A two-electron InAs quantum dot in a magnetic field

Two electrons move in a continuous plane with ħω₀ = 10 meV of parabolic confinement and a perpendicular field of 5 T. InAs is modelled by one band with m* = 0.023, dielectric constant 15.2 and |g*| = 15, taking 1 hartree = 27211.4 meV and μ_B = 0.057884 meV/T as exact. Is the ground state a singlet or a triplet?

Bounds on ε, on energies and on the fields at which levels change order are rounded outwards (lower ones down, upper ones up). Percentages come from the printed bounds.

In meV, ½ħω_c = 0.057884 × 5/0.023 = 12.58348, ħω = √(10² + 12.58348²) = 16.07308, and the effective hartree is 27211.4 × 0.023/15.2² = 2.708891. So the relative motion is p² + r²/4 + λ/r with λ = √(2.708891/16.07308) = 0.4105312. If λ/r raises its lowest level of angular momentum m by ε, the energy is 16.07308(2 + m + ε) − 12.58348m, less 15 × 0.057884 × 5 = 4.34130 for the triplets of odd m. Only m ≥ 0 can win.

In the free state, Bazley gives ε ≥ min(λ/⟨r⟩, 2), and first order ε ≤ λ⟨r⟩/(2m + 1). The tangent 1/r ≥ 3/2a − r²/2a³ leaves an oscillator.
m | ⟨r⟩ | Bazley | a | tangent | first order
0 | √(π/2) | 0.327 | 1.5 | 0.4105 + 1(√0.7567 − 1), so 0.280 | 0.515
1 | (3/2)√(π/2) | 0.218 | 2.1 | 0.2932 + 2(√0.9113 − 1), so 0.202 | 0.258
2 | (15/8)√(π/2) | 0.174 | 2.5 | 0.2463 + 3(√0.9475 − 1), so 0.166 | 0.193

Now let f be that state times n powers of r. Rayleigh–Ritz gives upper bounds, and the inner projection λ/r ≥ λ|g⟩⟨g|r|g⟩⁻¹⟨g|, on the functions g = (free Hamiltonian − energy)f, gives lower ones.
m | at λ = 0 | simple bounds | n = 8
0 | 32.146 | [37.402, 40.424] | [39.59693, 39.59694]
1 | 31.294 | [34.798, 35.442] | [35.34372, 35.34373]
2 | 39.125 | [41.922, 42.228] | [42.19691, 42.19692]
The tangent at a = 2.9 puts m = 3 above 40.595 even with the Zeeman term, and rises by about 3.2 for each further m. So the ground state is the m = 1 triplet, with the m = 0 singlet 4.25320 to 4.25322 meV higher. The simple bounds already decide among the listed m.

The first five m have these energies at other fields, where a higher m may lie lower.
B (T) | ħω | λ | m = 0 | m = 1 | m = 2 | m = 3 | m = 4
0 | √(100 + 0²) = 10.00 | 0.5205 | [25.731, 25.732] | [33.176, 33.177] | [42.416, 42.417] | [52.023, 52.024] | [61.774, 61.775]
1.25 | √(100 + 3.1459²) = 10.483 | 0.5083 | [26.850, 26.851] | [30.472, 30.473] | [38.115, 38.116] | [43.965, 43.966] | [52.132, 52.133]
2.5 | √(100 + 6.2917²) = 11.815 | 0.4788 | [29.917, 29.918] | [30.441, 30.442] | [37.304, 37.305] | [40.228, 40.229] | [47.650, 47.651]
7.5 | √(100 + 18.88²) = 21.36 | 0.3561 | [51.421, 51.422] | [43.375, 43.376] | [51.237, 51.238] | [46.629, 46.630] | [55.260, 55.261]
10 | √(100 + 25.17²) = 27.08 | 0.3163 | [64.052, 64.053] | [52.674, 52.675] | [61.985, 61.986] | [54.560, 54.561] | [64.744, 64.745]
15 | √(100 + 37.75²) = 39.05 | 0.2634 | [90.136, 90.137] | [72.741, 72.742] | [85.513, 85.514] | [73.000, 73.001] | [86.829, 86.830]

These selected pairs of levels provably change order:
m | n | between (T) | width/upper end | time
0 and 1 | 2 | 2.724 and 2.781 | 2.0% | 0.34 s
0 and 1 | 3 | 2.7372 and 2.7413 | 0.15% | 0.33 s
0 and 1 | 4 | 2.73797 and 2.73833 | 0.013% | 0.34 s
0 and 1 | 6 | 2.73802 and 2.73803 | 0.00037% | 0.33 s